Cutting a C₂₄H₁₈ hydrocarbon with four hexagons into fragments: lower bounds in the Hubbard model

The molecule is C₂₄H₁₈, with the SMILES C=Cc1c(C=Cc2ccccc2)ccc2cc3ccccc3cc12. Its 24 carbons, numbered in that order, have one π orbital each, and the 27 bonds are 1–2–…–12, 13–14–…–24, 3–24, 4–13, 7–12, 15–24 and 17–22. The Hamiltonian is H = −t Σ hᵢⱼ + U Σ nᵢ↑nᵢ↓, where hᵢⱼ = Σσ (c†ᵢσ cⱼσ + h.c.) hops along a bond. Here t = 1 and U = 6, so energies are in units of t.

We bound E₀, the lowest energy of this finite lattice model with 24 π electrons, using interacting pieces of at most six atoms.

Bounds are rounded outwards (lower ones down, upper ones up, after a tiny safety margin that can shift even round values). Gaps and percentages come from the printed numbers.

From above, the best determinant found, which breaks spin symmetry with |n↑ − n↓| up to 0.94, gives −8.676 and a matrix-product state of bond dimension 300 gives E₀ ≤ −11.100, with a hopping energy of −20.6. For a lower bound, put xᵢ = nᵢ − 1 and qᵢ = xᵢ²/2. Since Σxᵢ = 0, the on-site terms equal 6Σqᵢ. If H is cut into pieces, E₀ is at least the sum of their lowest eigenvalues, each taken over all electron numbers N and spins S (Anderson's bound).

Start with the bonds. Each term is shared equally among those of the 27 pieces that contain it. Like pieces share a row.

piece | how many | N, S | energy ≥
−h₁₂ + 6q₁ + 3q₂ | 1 | 2, 0 | −0.7604
−h₂₃ + 3q₂ + 2q₃ | 13 | 2, 0 | −1.1085
−h₃₄ + 2(q₃ + q₄) | 4 | 2, 0 | −1.2361
−h₅₆ + 3(q₅ + q₆) | 9 | 2, 0 | −1.0001

So E₀ ≥ −0.7604 − 13×1.1085 − 4×1.2361 − 9×1.0001 = −29.1162. The pieces' ground states disagree: ⟨q₂⟩ is 0.063 in {1, 2} but 0.117 in {2, 3} (the symmetry-averaged trial state has 0.059). Moving a little of a term to the piece where it contributes the higher energy raises the sum.

The next table tunes the shares, then adds a free-electron piece that spans the whole graph (its minimum is −Σ|one-electron levels|), and then lets overlapping pieces trade terms Sᵢ·Sⱼ, xᵢxⱼ and longer hops that cancel in the sum. A piece that lies inside a larger one is dropped. A linking piece is a bond that those rings miss, with its neighbours if that makes at most six.

pieces | how many | atoms in each | equal | tuned | free piece | trades | gap/hopping energy | seconds
bonds | 27 | 2 | −29.12 | −28.90 | −24.38 | −24.38 | 64% | 4.6
stars (an atom and its neighbours) | 23 | 3–4 | −16.89 | −13.95 | −13.95 | −13.79 | 13% | 5.6
connected triples | 37 | 3 | −18.58 | −16.06 | −16.06 | −16.01 | 24% | 9.0
hexagons with linking pieces | 8 | 4–6 | −14.37 | −13.27 | −13.27 | −13.13 | 9.9% | 27
connected sets of four | 58 | 4 | −18.05 | −13.46 | −13.46 | −13.00 | 9.2% | 98
bonds with all their neighbours | 26 | 4–6 | −16.28 | −12.91 | −12.91 | −12.56 | 7.1% | 61

For the bonds with all their neighbours, the three steps remove 65%, 0% and 7% of the equal shares' gap. The connected sets of four end above the hexagons with linking pieces, although the latter have up to six atoms.

Here is a whole certificate on the hexagons with linking pieces, with the shares from the column “tuned” rounded. One piece is left with no terms. A piece's slack is its mean in the trial state less its bound.

piece | copies | N, S | energy ≥ | slack
−(h₁₂ + h₂₃) − 0.5h₃₄ − 0.8h₃,₂₄ + 6(q₁ + q₂) + 6.1q₃ − 0.1q₄ + 1.3q₂₄ | 1 | 4, 0 or 6, 0 | −1.612 | 0.262
−0.5(h₃₄ + h₅₆) − h₄₅ − 0.6h₄,₁₃ − 0.1q₃ + 6.3q₄ + 5.6q₅ + 0.7q₆ + 1.1q₁₃ | 1 | 5, 1/2 | −1.157 | 0.206
−0.2h₃,₂₄ − 0.4h₄,₁₃ − (h₁₃,₁₄ + h₁₄,₁₅) − 0.5h₁₅,₂₄ − 0.2q₄ + 4.9q₁₃ + 6q₁₄ + 3.3q₁₅ + 2q₂₄ | 1 | 6, 0 | −1.591 | 0.348
−0.5h₅₆ − h₆₇ − 0.6(h₇₈ + h₇,₁₂) + 0.4q₅ + 5.3q₆ + 6.5q₇ + 0.6(q₈ + q₁₂) | 1 | 5, 1/2 | −1.246 | 0.194
−0.4(h₇₈ + h₇,₁₂) − (h₈₉ + h₉,₁₀ + h₁₀,₁₁ + h₁₁,₁₂) − 0.5q₇ + 5.4(q₈ + q₁₂) + 6(q₉ + q₁₀ + q₁₁) | 1 | 6, 0 | −2.185 | 0.054
−(h₁₅,₁₆ + h₁₆,₁₇ + h₂₂,₂₃ + h₂₃,₂₄) − 0.5h₁₅,₂₄ − 0.4h₁₇,₂₂ + 2.7(q₁₅ + q₂₄) + 6(q₁₆ + q₂₃) + 2.8(q₁₇ + q₂₂) | 1 | 6, 0 | −2.749 | 0.679
−(h₁₇,₁₈ + h₁₈,₁₉ + h₁₉,₂₀ + h₂₀,₂₁ + h₂₁,₂₂) − 0.6h₁₇,₂₂ + 3.2(q₁₇ + q₂₂) + 6(q₁₈ + q₁₉ + q₂₀ + q₂₁) | 1 | 6, 0 | −2.756 | 0.452

So E₀ ≥ −1.612 − 1.157 − 1.591 − 1.246 − 2.185 − 2.749 − 2.756 = −13.296. The slacks add up to 2.195, which is this certificate's gap up to rounding, and 31% of that lies in the piece on {15, 16, 17, 22, 23, 24}. The best entry in the table of all the cuts gives −12.56 ≤ E₀ ≤ −11.100.